Ground-space overlaps and the gap of a qubit chain with a matrix-product ground state

On an infinite chain with the states |0⟩, |1⟩, Ω has amplitudes ⋯A(s₁)A(s₂)⋯, where
A(0) = [[1,−1], [1,2]]
A(1) = [[1,1], [2,−1]]
In H = Σhᵢ, each h projects 3 adjacent sites on the kernel of their density matrix in Ω. Bound the bulk gap Δ.

All bounds are rounded outwards (lower ones down, upper ones up). Percentages come from the printed bounds.

The entries of A(s₁)A(s₂)A(s₃) give the 3-site states that occur in Ω:
(1,1): −3|000⟩ − 6|001⟩ + |010⟩ + 3|011⟩ + 3|100⟩ + 4|101⟩ + 3|110⟩ + 3|111⟩
(1,2): −6|000⟩ + 3|001⟩ + 5|010⟩ − 3|011⟩ + |101⟩ − 3|110⟩ + 3|111⟩
(2,1): 6|000⟩ + 9|001⟩ + 4|010⟩ + 3|011⟩ − 3|100⟩ − 7|101⟩ + 3|110⟩ + 6|111⟩
(2,2): 3|000⟩ − 7|010⟩ + 6|011⟩ − 9|100⟩ + 5|101⟩ + 6|110⟩ − 3|111⟩
They span 4 of 8 dimensions. Products of length 2 span all 2×2 matrices and 3 sites have exactly 4 zero-energy states. So on any longer stretch those differ only by their end indices, and Ω is the infinite chain's only one.

Lower bounds. Let εₘ be the least nonzero level of m consecutive terms with open ends. Terms more than 2 apart commute, so their products are ≥ 0, and ‖h‖ ≤ 1. Squaring the block and adding its translates, as Knabe did, then gives Δ ≥ (mεₘ − 2²)/(m − 2), which no length below makes positive. A semidefinite program also finds a γ for which H² − γH splits into positive m-term pieces and positive distant products, so Δ ≥ γ.
m | largest matrix | εₘ ≥ | unknowns in the program | γ | seconds
3 | 32 | 0.5483 | 78 | 0.4583 | 0.03
4 | 64 | 0.5113 | 406 | 0.4661 | 0.1
5 | 128 | 0.4955 | 1830 | 0.46757 | 3
6 | 256 | 0.4876 | – | not run | 0.04
7 | 512 | 0.4830 | – | not run | 0.2
8 | 1024 | 0.4801 | – | not run | 1

The transfer map E(X) = ΣA(s)XA(s)ᵀ is [[2,0,0,2], [3,1,1,−3], [3,1,1,−3], [5,0,0,5]] on X₁₁,X₁₂,X₂₁,X₂₂. From x²(x − 2)(x − 7) = 0 its top eigenvalue is λ = 7, with left eigenvector L = diag(1, 1) and right R = [[10,−9], [−9,25]]. The next in modulus is 2, so the correlation length is 0.798.

Inner products of n-site ground states are entries of Eⁿ:
E²: [[14,0,0,14], [−3,2,2,−15], [−3,2,2,−15], [35,0,0,35]]
E³: [[98,0,0,98], [−69,4,4,−93], [−69,4,4,−93], [245,0,0,245]]
E⁴: [[686,0,0,686], [−579,8,8,−627], [−579,8,8,−627], [1715,0,0,1715]]
E⁵: [[4802,0,0,4802], [−4245,16,16,−4341], [−4245,16,16,−4341], [12005,0,0,12005]]
They fix δ = ‖G_XY G_YZ − G_XYZ‖, where G projects on the zero-energy states of adjacent stretches X, Y, Z. Following Fannes, Nachtergaele and Werner, cover the chain by blocks XY of m terms, s = |X| = |Z| sites apart. Each is at least εₘ(1 − G), and those projectors add up to an operator with gap at least 1 − 2δ. Averaging over the s placements gives Δ ≥ (s/m)εₘ(1 − 2δ):
3+2+3 sites: δ ≤ 0.298, Δ ≥ (3/3)·0.5483·0.404 ≥ 0.221
3+3+3 sites: δ ≤ 0.0861, Δ ≥ (3/4)·0.5113·0.8278 ≥ 0.317
4+3+4 sites: δ ≤ 0.083, Δ ≥ (4/5)·0.4955·0.834 ≥ 0.330
4+4+4 sites: δ ≤ 0.0238, Δ ≥ (4/6)·0.4876·0.9524 ≥ 0.309
5+4+5 sites: δ ≤ 0.0235, Δ ≥ (5/7)·0.4830·0.953 ≥ 0.328
5+5+5 sites: δ ≤ 0.0067, Δ ≥ (5/8)·0.4801·0.9866 ≥ 0.296
Nachtergaele's martingale method instead sorts an excitation by the leftmost site Z at which it leaves the ground space. If YZ has n sites and m terms, X is infinite and δ√n < 1, then Δ ≥ εₘ(1 − δ√n)²/m:
∞+4+1 sites: δ ≤ 0.028, δ√5 ≤ 0.063, Δ ≥ 0.5483·0.937²/3 ≥ 0.160
∞+5+1 sites: δ ≤ 0.00803, δ√6 ≤ 0.02, Δ ≥ 0.5113·0.98²/4 ≥ 0.122
∞+6+1 sites: δ ≤ 0.0023, δ√7 ≤ 0.007, Δ ≥ 0.4955·0.993²/5 ≥ 0.0977
∞+7+1 sites: δ ≤ 0.000657, δ√8 ≤ 0.002, Δ ≥ 0.4876·0.998²/6 ≥ 0.0809
∞+8+1 sites: δ ≤ 0.000188, δ√9 ≤ 0.001, Δ ≥ 0.4830·0.999²/7 ≥ 0.0688
∞+9+1 sites: δ ≤ 0.000054, δ√10 ≤ 0.001, Δ ≥ 0.4801·0.999²/8 ≥ 0.0598

One site has density matrix [[127,−72], [−72,118]]/245. A single mode Σₓe^(ikx)(Oₓ − ⟨O⟩)Ω is orthogonal to Ω, so Δ is at most its energy f/S, where f and S are the Fourier sums over all x of ⟨O₀†HOₓ⟩ and of the connected Cₓ = ⟨O₀†Oₓ⟩. Cₓ and S come from unrounded values. Leaving out each O that repeats a bound:
O | ⟨O⟩ | C₀, C₁, C₂ | f | k | S | Δ ≤
|0⟩⟨0| | 127/245 | 0.250, −0.0483, 0.0113 | 0.473 − 0.0950 cos k + 0.0477 cos 2k | π | 0.364 | 1.70
|0⟩⟨1| | −72/245 | 0.395, 0.113, 0.0253 | 0.619 + 0.137 cos k − 0.00312 cos 2k | 0 | 0.692 | 1.09
|1⟩⟨0| | −72/245 | 0.432, 0.113, 0.0253 | 0.917 + 0.281 cos k + 0.00281 cos 2k | 0 | 0.729 | 1.65
Optimizing a plane wave of one tensor that replaces the A's on 1, 2, 3, 4, 5, 6 sites (4, 8, 16, 32, 64, 128 parameters, 0.1 s) gives Δ ≤ 0.46838, 0.46811, 0.46807, 0.46806, 0.46806, 0.46806 at k = 0.

So 0.46757 ≤ Δ ≤ 0.46806, a width of 0.10% of the upper bound. Overlapping blocks reach 71% of the upper bound, and the martingale method 34%.